Partition function of an Ising antiferromagnet on a 3×6 cylinder

Spins σ = ±1 on sites a to r have H = −ΣJσσ′ over 33 bonds.
J = −1: ab, am, bc, cd, ci, co, de, dj, dp, ef, ek, eq, hi, jk, jp, kl, mn, no, op, qr
J = −2: ag, bh, bn, fl, fr, gh, gm, hn, ij, io, kq, lr, pq
Bound ln Z at kT = 2.

Bounds are rounded outwards (lower ones down, upper ones up), and the gaps between them come from the printed numbers.

As a trial state, keep only the tree ab, ag, bc, cd, de, ef, gh, gm, hi, hn, ij, io, jp, kl, kq, lr, pq. Correlations multiply along it, with t₁ = tanh(1/2) = 0.4621 and t₂ = tanh(1) = 0.7616, so the other bonds' J⟨σσ⟩ are: am via g, −t₂²; bh via ag, 2t₁t₂²; bn via agh, −2t₁t₂³; ci via bagh, t₁³t₂²; co via baghi, −t₁³t₂³; dj via cbaghi, t₁⁴t₂³; dp via cbaghij, −t₁⁵t₂³; ek via dcbaghijpq, t₁⁶t₂⁵; eq via dcbaghijp, −t₁⁶t₂⁴; fl via edcbaghijpqk, 2t₁⁸t₂⁵; fr via edcbaghijpqkl, −2t₁⁸t₂⁶; jk via pq, t₁t₂²; mn via gh, t₂³; no via hi, t₁t₂²; op via ij, t₁t₂²; qr via kl, t₁t₂². Gibbs–Bogoliubov adds (−t₂² + 6t₁t₂² + t₂³ − 2t₁t₂³ + t₁³t₂² − t₁³t₂³ + t₁⁴t₂³ − t₁⁵t₂³ − t₁⁶t₂⁴ + t₁⁶t₂⁵ + 2t₁⁸t₂⁵ − 2t₁⁸t₂⁶)/T to 18 ln 2 + 8 ln cosh(1/2) + 9 ln cosh(1), so ln Z ≥ 17.884. Retuning the tree's correlations gives 18.297, with jp moving most, to −0.86.

If a random tree contains each bond with probability ρ, then H is the mean of tree models with couplings J/ρ, and convexity bounds ln Z from above. With the two trees
ab, bc, bh, cd, de, dp, ef, ek, gm, hn, ij, io, jp, kl, kq, lr, mn
ag, am, bn, ci, co, dj, eq, fl, fr, gh, hi, ij, jk, no, op, pq, qr
equally likely, ln Z ≤ 18 ln 2 + 11 ln cosh(1) + 6 ln cosh(2) ≤ 25.199. Weighting all spanning trees by Π|J| makes ρ = |J| times the effective resistance: it runs from about 0.38 on ci to about 0.70 on ij. The unrounded values give 25.011.

Any n sites can hold Σρ ≤ n − 1, and within that limit the best ρ evens out |J|/ρ. Taking the densest part each time, and then contracting it, gives the bonds among a, b, g, h, m, n, with Σ|J| = 15 for five tree bonds; then fl, fr, lr, with Σ|J| = 6 for two tree bonds; then the rest, with Σ|J| = 25 for ten tree bonds. So ln Z ≤ 18 ln 2 + 7 ln cosh(3/2) + 10 ln cosh(5/4) ≤ 24.823, whatever the signs.

Splitting Z by the relative signs of some spins merges them into one, which feels the sum of their fields. Each line bounds one branch's ln Z with its own best ρ, after any constant ΣJσσ′/T among the merged spins.
b = n: field −a − c − 4h − m − o; −1 + 17 ln 2 + ln cosh(2) + 5 ln cosh(3/2) + 10 ln cosh(5/4) ≤ 22.7432
b = −n: field −a − c + m + o; 1 + 17 ln 2 + 2 ln cosh(3/2) + 2 ln cosh(5/4) + 9 ln cosh(11/9) + 3 ln cosh(7/6) ≤ 22.9747
b = n = i: field −a − 2c − 5h − 2j − m − 3o; −1 + 16 ln 2 + ln cosh(5/2) + 7 ln cosh(3/2) + 7 ln cosh(9/7) ≤ 22.556
b = n = −i: field −a − 3h + 2j − m + o; −1 + 16 ln 2 + 6 ln cosh(3/2) + 6 ln cosh(7/6) + 3 ln cosh(1) ≤ 19.921
b = −n = i: field −a − 2c − h − 2j + m − o; 1 + 16 ln 2 + 2 ln cosh(3/2) + 4 ln cosh(5/4) + 9 ln cosh(11/9) ≤ 21.855
b = −n = −i: field −a + h + 2j + m + 3o; 1 + 16 ln 2 + 3 ln cosh(3/2) + 4 ln cosh(5/4) + 7 ln cosh(17/14) + ln cosh(1) ≤ 21.873
The table sums Z over these branches and those of further splits, giving each its own retuned tree for the lower bound. The spins are picked greedily for the upper bound, in an untimed search. Gaps are relative to ln Z − 18 ln 2, which by enumeration is 6.548.
spins merged | ln Z ≥ | ln Z ≤ | gap | time
bn | 18.186 | 23.559 | 82% | 0.2 s
bni | 18.414 | 23.285 | 74% | 0.4 s
bnio | 18.385 | 22.870 | 68% | 0.7 s
bniod | 18.524 | 22.362 | 59% | 1 s
bniodg | 18.617 | 21.950 | 51% | 2 s
bniodga | 18.643 | 21.352 | 41% | 4 s
bniodgaj | 18.670 | 21.203 | 39% | 7 s

Of six rings of 3 bonds, all are frustrated; of 15 rings of 4 bonds, none is frustrated. Enumeration gives the levels −30 (×2), −28 (×14), −26 (×60), −24 (×198), … and ln Z = 19.025. Bethe's choice ρ = 1 gives 20.518. At other temperatures, without branching, ln Z is bounded as follows.
T | tree ≥ | exact | reweighted ≤
8 | 12.83 | 13.00 | 13.44
4 | 13.88 | 14.40 | 16.13
1 | 31.52 | 31.75 | 46.78
1/2 | 60.80 | 60.82 | 92.70